Bounds from concavity in the Hubbard model on a chain with four-rings, hexagons and four sites per cell at n = 1

Spin-½ electrons move on an infinite one-dimensional lattice with sites A, B, C and D in each cell. Each cell's bonds, with the far end's cell offset in brackets, are of four types:
  α: A–C
  β: A–D, A–D(1)
  γ: B–C
  δ: B–C(1), C–B(1)
Coordination numbers are 3 for A and B, 4 for C, and 2 for D.

  H = −Σ_bonds t T_ij + Σ_sites (U/2) q_i²,

with T_ij = Σ_σ (c†_iσ c_jσ + h.c.) and q_i = n_i − 1. Here t = 1 and U = 12. There is n = 1 electron per site, and e is the ground-state energy per site. What do energy bounds at other values of U prove about w = ⟨∂H/∂U⟩ per site, in any ground state at U = 12?

Bounds on e and w are rounded outwards (lower ones down, upper ones up). Gaps come from the printed numbers.

Here w = 0.125⟨q_i² on A⟩ + 0.125⟨q_i² on B⟩ + 0.125⟨q_i² on C⟩ + 0.125⟨q_i² on D⟩, averaged over equivalent terms. The ground state at U = 12 is a trial state at any other U, so e(U) ≤ e(12) + (U − 12)w. A lower bound at a larger U therefore limits w from below, and one at a smaller U from above.

Lower bounds come from Anderson's argument. In a symmetry-averaged state equivalent terms have equal means, so one cell of H has the same mean as any cluster operator h with the same total coefficient for each type of term. That mean is at least the lowest level of h over all particle numbers, or the sum of these if several clusters share h. The coefficients are optimized on the sites A0 B0 C0 B1 (I) and A0 C0 D0 D1 (II), and then on A0 B0 A1 B1 C1 D1 B2 D2, there with T_ij and S_i·S_j allowed on further pairs (S_i the spin at i), in 21 s a point. Sites are named by position, so B1 is site B of cell 1. Upper bounds are from matrix-product states of bond dimension up to 56. The gap between the two is given relative to the energy that the upper bound gains over uncorrelated sites, filled at random so as to minimize just the on-site terms. These have energy 0.

At U = 12, with sites numbered from 1 as listed, the coefficients on four sites round to
  h on I = −0.5 T_13 − T_23 − 2 T_34 + 6 q_4² + 6.02 q_3².
  h on II = −0.5 T_12 − 2(T_13 + T_14)/2 + 6 q_1² − 0.02 q_2² + 6(q_3² + q_4²)/2.
With 0, 1, 2, … electrons the lowest levels are about 12.02, 3.93, −1.42, −1.518, −1.518, −1.518, −1.42, 3.93, 12.02 on I; 11.98, 5.39, 1.85, −0.712, −0.717, −0.712, 1.85, 5.39, 11.98 on II. The proved minima give e ≥ [−1.5182 − 0.7170]/4 ≥ −0.559.

At U = 24, the coefficients on four sites round to
  h on I = −0.49 T_13 − T_23 − 2 T_34 − 0.01 q_1² + 0.28 q_2² + 11.72 q_4² + 12.01 q_3².
  h on II = −0.51 T_12 − 2(T_13 + T_14)/2 + 12.01 q_1² − 0.01 q_2² + 12(q_3² + q_4²)/2.
The levels are about 24.00, 10.08, −0.49, −0.812, −0.810, −0.812, −0.49, 10.08, 24.00 on I; 24.00, 11.65, 5.34, −0.363, −0.366, −0.363, 5.34, 11.65, 24.00 on II. The proved minima give e ≥ [−0.8123 − 0.3661]/4 ≥ −0.295.

The table's other lower bounds, including all those on 8 sites, come from separate certificates that are not shown. Unless stated otherwise, what follows uses the better lower bound in each row.
U | lower bound, 4 sites | lower bound, 8 sites | upper bound | gap
0 | −1.893 | −1.651 | – | –
3 | −1.317 | −1.090 | – | –
6 | −0.942 | −0.731 | −0.537 | 36%
9 | −0.709 | −0.523 | – | –
12 | −0.559 | −0.400 | −0.293 | 37%
18 | −0.388 | −0.269 | – | –
24 | −0.295 | −0.202 | −0.151 | 34%
36 | −0.198 | −0.135 | – | –
48 | −0.149 | −0.101 | – | –

The chords from U = 12 are:
  to 0: w ≤ (−0.293 + 1.651)/12 ≤ 0.114
  to 3: w ≤ (−0.293 + 1.090)/9 ≤ 0.089
  to 6: w ≤ (−0.293 + 0.731)/6 ≤ 0.073
  to 9: w ≤ (−0.293 + 0.523)/3 ≤ 0.077
  to 18: w ≥ (−0.269 + 0.293)/6 ≥ 0.004
  to 24: w ≥ (−0.202 + 0.293)/12 ≥ 0.007
  to 36: w ≥ (−0.135 + 0.293)/24 ≥ 0.006
  to 48: w ≥ (−0.101 + 0.293)/36 ≥ 0.005
So 0.007 ≤ w ≤ 0.073, from U = 24 and 6. The trial state has 0.023 (uncertified). With four sites the range is 0.004 to 0.109. The short chord to 18 is not the best, and over so small a step the gap 0.107 amounts to 0.018 in w.

At U = 6 the best chords go to 12 and 3: w ≥ (−0.400 + 0.537)/6 ≥ 0.022 and w ≤ (−0.537 + 1.090)/3 ≤ 0.185, against 0.071 in the trial state.
At U = 24 the best chords go to 48 and 18: w ≥ (−0.101 + 0.151)/24 ≥ 0.002 and w ≤ (−0.151 + 0.269)/6 ≤ 0.020, against 0.006 in the trial state.
Thus w falls by at least 0.002 from U = 6 to 24. Concavity also fills in the table: e(15) is at least the average of −0.400 and −0.269, so at least −0.335, and at most −0.293 + 3 × (0.073) ≤ −0.074.